Ground-state positivity for eight Pauli strings on four qubits

Each site has a spin ½ with Pauli matrices X, Y, Z, and a string is a product of these. Without a trial state, bound ⟨O⟩ from below in every ground state, for
  (a) H = −X₁ + 2Z₃ + 2X₄ + X₁Z₃ + 2X₂Z₃ − Y₂Z₄ − 2Z₁X₂Y₃ − Z₁Z₂Y₃
    O = Y₂Z₄
  (b) H = X₁ + 2Z₃ + 3X₄ + 2X₁Z₃ + 4X₂Z₃ − 4Y₂Z₄ + Z₁X₂Y₃ − 4Z₁Z₂Y₃
    O = Y₂Z₄

Lower bounds are rounded down. Percentages come from the rounded numbers as printed.

(a) No operator A can lower a ground state's energy E₀, so ⟨A†[H, A]⟩ = ⟨A†(H − E₀)A⟩ ≥ 0. Write Re for the Hermitian part. Take
  A₁ = 6X₄ + iY₂Y₄
    [H, A₁] = −4Y₂Z₄ − 4Z₂Z₃Y₄ − 12iY₂Y₄ − 2X₄ + 4Z₁Z₂Y₃Y₄ − 2Z₁X₂Y₃Y₄
    Re(A₁†[H, A₁]) = −24 − 4X₄ − 4X₂Z₃ + 74Y₂Z₄ + 4Z₁X₂Y₃ + 2Z₁Z₂Y₃
Let W = 13Re(A₁†[H, A₁]), and compare it with O term by term:
operator | coefficient in W | in 962·O
Y₂Z₄ | 13·74 = 962 | 962
X₄ | 13·(−4) = −52 | 0
X₂Z₃ | 13·(−4) = −52 | 0
Z₁X₂Y₃ | 13·4 = 52 | 0
Z₁Z₂Y₃ | 13·2 = 26 | 0
1 | 13·(−24) = −312 | 0
So 962·O = W + 312 + 52X₄ + 52X₂Z₃ − 52Z₁X₂Y₃ − 26Z₁Z₂Y₃. As ⟨W⟩ ≥ 0 and no string's mean exceeds 1 in size, ⟨O⟩ ≥ (312 − 52 − 52 − 52 − 26)/962 = 5/37 ≥ 0.1351.

Numerically (uncertified) the mean is 0.216, of which the bound proves 63%.

(b) Squares have nonnegative means in any state. A commutator with H has mean 0 in any eigenstate. Take
  A₁ = 3Y₄ − iY₂X₄ − 3iZ₄
    [H, A₁] = 18iZ₄ − 26Y₄ + 8Z₂Z₃X₄ + 24iY₂X₄ + 2Z₁Z₂Y₃X₄ + 8Z₁X₂Y₃X₄
    Re(A₁†[H, A₁]) = −156 − 132X₄ − 8X₂Z₃ + 98Y₂Z₄ − 2Z₁X₂Y₃ + 8Z₁Z₂Y₃ − 24Z₂Z₃Y₄ − 6Z₁Z₂Y₃Y₄ − 24Z₁X₂Y₃Y₄
  A₂ = 5Y₂Z₄ + X₄ + 5iY₂Y₄
    A₂†A₂ = 51 + 50X₄ − 10Y₂Z₄
  i[H, Y₂Y₄]/2 = −3Y₂Z₄ − 4Z₂Z₃Y₄ − 4X₄ − Z₁Z₂Y₃Y₄ − 4Z₁X₂Y₃Y₄, whose mean is 0
Let W = Re(A₁†[H, A₁]) + 2A₂†A₂ − 6(i[H, Y₂Y₄]/2):
operator | in W | in 96·O
Y₂Z₄ | 98 + 2·(−10) − 6·(−3) = 96 | 96
X₄ | −132 + 2·50 − 6·(−4) = −8 | 0
X₂Z₃ | −8 | 0
Z₁X₂Y₃ | −2 | 0
Z₁Z₂Y₃ | 8 | 0
Z₂Z₃Y₄ | −24 − 6·(−4) = 0 | 0
Z₁Z₂Y₃Y₄ | −6 − 6·(−1) = 0 | 0
Z₁X₂Y₃Y₄ | −24 − 6·(−4) = 0 | 0
1 | −156 + 2·51 = −54 | 0
So 96·O = W + 54 + 8X₄ + 8X₂Z₃ + 2Z₁X₂Y₃ − 8Z₁Z₂Y₃. Thus ⟨O⟩ ≥ (54 − 8 − 8 − 2 − 8)/96 = 7/24 ≥ 0.2916.

Numerically the mean is 0.348, of which the bound proves 84%.